Moment hierarchy for the spin-2 Heisenberg model on the anisotropic triangular lattice, J = (1, 0.3)

Spins 2 sit on the infinite anisotropic triangular lattice. Its 2D cell has one site (A), and A(0,1) is A shifted by (0,1) cells. Each cell's three bonds form two symmetry classes:
class 1, J₁ = 1: A–A(0,1), A–A(1,−1) (making a connected net)
class 2, J₂ = 0.3: A–A(1,0) (making chains)
H = Σ J Sᵢ·Sⱼ counts each bond once, with ħ = 1. Bound the ground-state energy per site, e.

Bounds and proved ranges are rounded outwards (lower ends down, upper ends up), and a tiny safety margin can shift even round values. Gaps and percentages come from the printed numbers.

Let c₁, c₂ be the means of ⟨S·S⟩ over each class. Then e = 2c₁ + 0.3 c₂. Squares give a first bound. Their four-spin terms cancel by S×S = iS, and an unbonded pair is given its extreme S·S.
Let S be A's spin, and L₁ the sum over A(0,1), A(0,−1), A(1,−1), A(−1,1) and L₂ the sum over A(1,0), A(−1,0). For U = −7.98 S − 2L₁ − 0.07 L₂ + iS×(L₁ + 0.03 L₂) and V = 15.96 + S·(L₁ + 0.03 L₂),
  0 ≤ U†·U + V² = 636.804 + 74.8 S·L₁ + 2.5485 S·L₂ + 10L₁² + 0.64 L₁·L₂ + 0.0103 L₂².
On average S·L₁ = 4c₁, S·L₂ = 2c₂, L₁² ≤ 56 + 4c₂, L₁·L₂ ≤ 16 + 4c₁ and L₂² ≤ 20, so 301.76 c₁ + 45.097 c₂ ≥ −1207.25.
Multiplying by 0.006628 gives e ≥ −8.00166 + R, with the remainder R = −0.00007 c₁ + 0.0011 c₂ (rounded away from zero). Since c₁ ≤ 4 and c₂ ≥ −6, R ≥ −0.00688. So e ≥ −8.0086.

Any state bounds e from above. These repeat a unit along the given cell vectors, perhaps with commuting or disjoint gates on top, so that interval arithmetic can evaluate them on the infinite lattice.
optimized unit | repeated by | e ≤
two unentangled spins | (1,0) (1,−2) | −6.8 + 10⁻⁶
two spins with 6 commuting gates exp(−iθSᶻSᶻ), one a bond, in local axes | (1,0) (1,−2) | −7.3575
one 6-site cluster | (2,−2) (1,2) | −7.1856
one 6-site cluster joined by three 2-site gates | (2,−2) (1,2) | −7.3663

The matrix ⟨P†Q⟩ over any list of operators is positive semidefinite in every state. A ground state averaged over symmetries keeps its energy, so entries can be equated under translations and 4 point operations, and many vanish or coincide by spin symmetries and time reversal. Optimizing over the remaining entries, or moments, is a semidefinite program, whose dual certificate is verified in interval arithmetic. The list is centred on A, with 1 included, and reach is the sum of an operator's sites' distances from the centre, in bonds. For example, with A, A(0,1), A(1,0) as sites 0 to 2, the matrix's real part, summed over components, includes
P \ Q | S₀ | S₁ | S₂ | iS₀×S₁ | iS₀×S₂
S₀ | 6 | c₁ | c₂ | −c₁ | −c₂
S₁ | c₁ | 6 | c₁ | c₁ | 0
S₂ | c₂ | c₁ | 6 | 0 | c₂
iS₀×S₁ | −c₁ | c₁ | 0 | 36 − c₁ − ⟨(S₀·S₁)²⟩ | 6c₁ − Re⟨(S₀·S₁)(S₀·S₂)⟩
iS₀×S₂ | −c₂ | 0 | c₂ | 6c₁ − Re⟨(S₀·S₁)(S₀·S₂)⟩ | 36 − c₂ − ⟨(S₀·S₂)²⟩

rung | operators added (how many) | moments | e ≥ | relative gap to −7.3663 | uncertified c₁, c₂ | seconds
1 | Sᵢ to reach 1 (7) | 6 | −10.2001 | 38% | −6.00, 6.00 | <0.1
2 | Sᵢ to reach 4 (61) | 60 | −10.2001 | 38% | −6.00, 6.00 | <0.1
3 | Sᵢ·Sⱼ on bonds to reach 5 (72) | 188 | −10.2001 | 38% | −6.00, 6.00 | 0.1
4 | Sᵢ×Sⱼ on bonds to reach 6 (90) | 492 | −7.6131 | 3.4% | −4.36, 3.68 | 0.5
5 | rank-2 SᵢSⱼ on bonds to reach 5 (72) | 492 | −7.6131 | 3.4% | −4.36, 3.68 | 0.6
6 | products of spins two steps apart to reach 2 (63) | 998 | −7.5815 | 2.9% | −4.34, 3.65 | 2
7 | three-spin products to reach 2 (60) | 1369 | −7.5690 | 2.8% | −4.33, 3.65 | 2
8 | Sᵢ to reach 7 (169); Sᵢ·Sⱼ on bonds to reach 13 (420); Sᵢ×Sⱼ on bonds to reach 9 (210); rank-2 SᵢSⱼ on bonds to reach 13 (420); three-spin products to reach 3 (156) | 6976 | −7.5449 | 2.4% | −4.32, 3.66 | 260
Rank 2 is the symmetric traceless part of the tensor product, and pairs two steps apart get all three products. Three-spin products live on connected triples, as Sᵢ(Sⱼ·Sₖ) and Sᵢ·(Sⱼ×Sₖ). The levels of a bond require −c₂ ≥ −4, but rungs 1, 2 and 3 have −6.00, −6.00 and −6.00. Rung 4 has −3.68. Here and below, a list inherits the bound of any list that it contains, where that is higher than its own solve gave.

Starting from rung 7's −7.5690, each group of operators is either dropped or extended by one shell, and the extensions' gains were used to choose rung 8:
operators | e ≥ if dropped | next reach (how many) | moments | e ≥ if extended
Sᵢ | −7.6287 | 5 (91) | 1654 | −7.5610
Sᵢ·Sⱼ on bonds | −7.5764 | 6 (90) | 1437 | −7.5690
Sᵢ×Sⱼ on bonds | −7.6470 | 7 (132) | 1680 | −7.5587
rank-2 SᵢSⱼ on bonds | −7.5690 | 6 (90) | 1437 | −7.5690
products of spins two steps apart | −7.5776 | 3 (135) | 1692 | −7.5674
three-spin products | −7.5815 | 3 (156) | 2198 | −7.5636
Dropping Sᵢ×Sⱼ on bonds costs most, 0.078 or 38% of that rung's gap. Of the extensions that were run, that of Sᵢ×Sⱼ on bonds gains most, 0.0103 or 5.1% of that rung's gap.

Rung 8 raises the −8.0086 worked out above to −7.5449, with a separate certificate that isn't printed. So −7.5449 ≤ e ≤ −7.3663, which is 0.5663 to 0.7449 below the unentangled state's −6.8. Diagonalizing 8 sites with periods (3,−2) (1,2) gives an uncertified −7.8000, which the lower bound rules out for the infinite lattice. Minimizing and maximizing a mean under rung 7 and e ≤ −7.3663 bounds it too.
symmetry-averaged mean | rung 8, uncertified | best trial state | proved range
c₁ | −4.322 | −4.243 | −4.346 to −4.076
c₂ | 3.663 | 3.731 | 2.622 to 3.968
S·S on A–A(1,1) (2 steps) | −3.388 | not run | −4.050 to −1.347
S·S on A–A(1,−2) (2 steps) | 3.763 | not run | 3.194 to 3.993
S·S on A–A(2,1) (3 steps) | −3.228 | not run | −4.114 to 1.234
S·S on A–A(1,2) (3 steps) | 3.279 | not run | 0.048 to 3.943 (valid, but the solve stopped short)
S·S on A–A(2,2) (4 steps) | 3.189 | not run | not run

At other values of J₂, rung 7 and a state with commuting gates, its repeating unit and angles chosen afresh for each row, give these bounds, beside the rung's uncertified means:
J₂ | e ≥ | e ≤ | relative gap | c₁ | c₂ | S·S on A–A(1,1)
−0.3 | −9.8386 | −9.6789 | 1.6% | −4.34 | 3.86 | −3.76
−0.1 | −9.0708 | −8.9025 | 1.9% | −4.34 | 3.82 | −3.69
0.1 | −8.3120 | −8.1286 | 2.3% | −4.34 | 3.76 | −3.58
0.5 | −6.8629 | −6.5896 | 4.1% | −4.26 | 3.31 | −2.77
0.7 | −6.4768 | −6.1390 | 5.5% | −3.41 | 0.50 | 1.84
1.1 | −7.0512 | −6.7267 | 4.8% | −2.00 | −2.77 | 3.57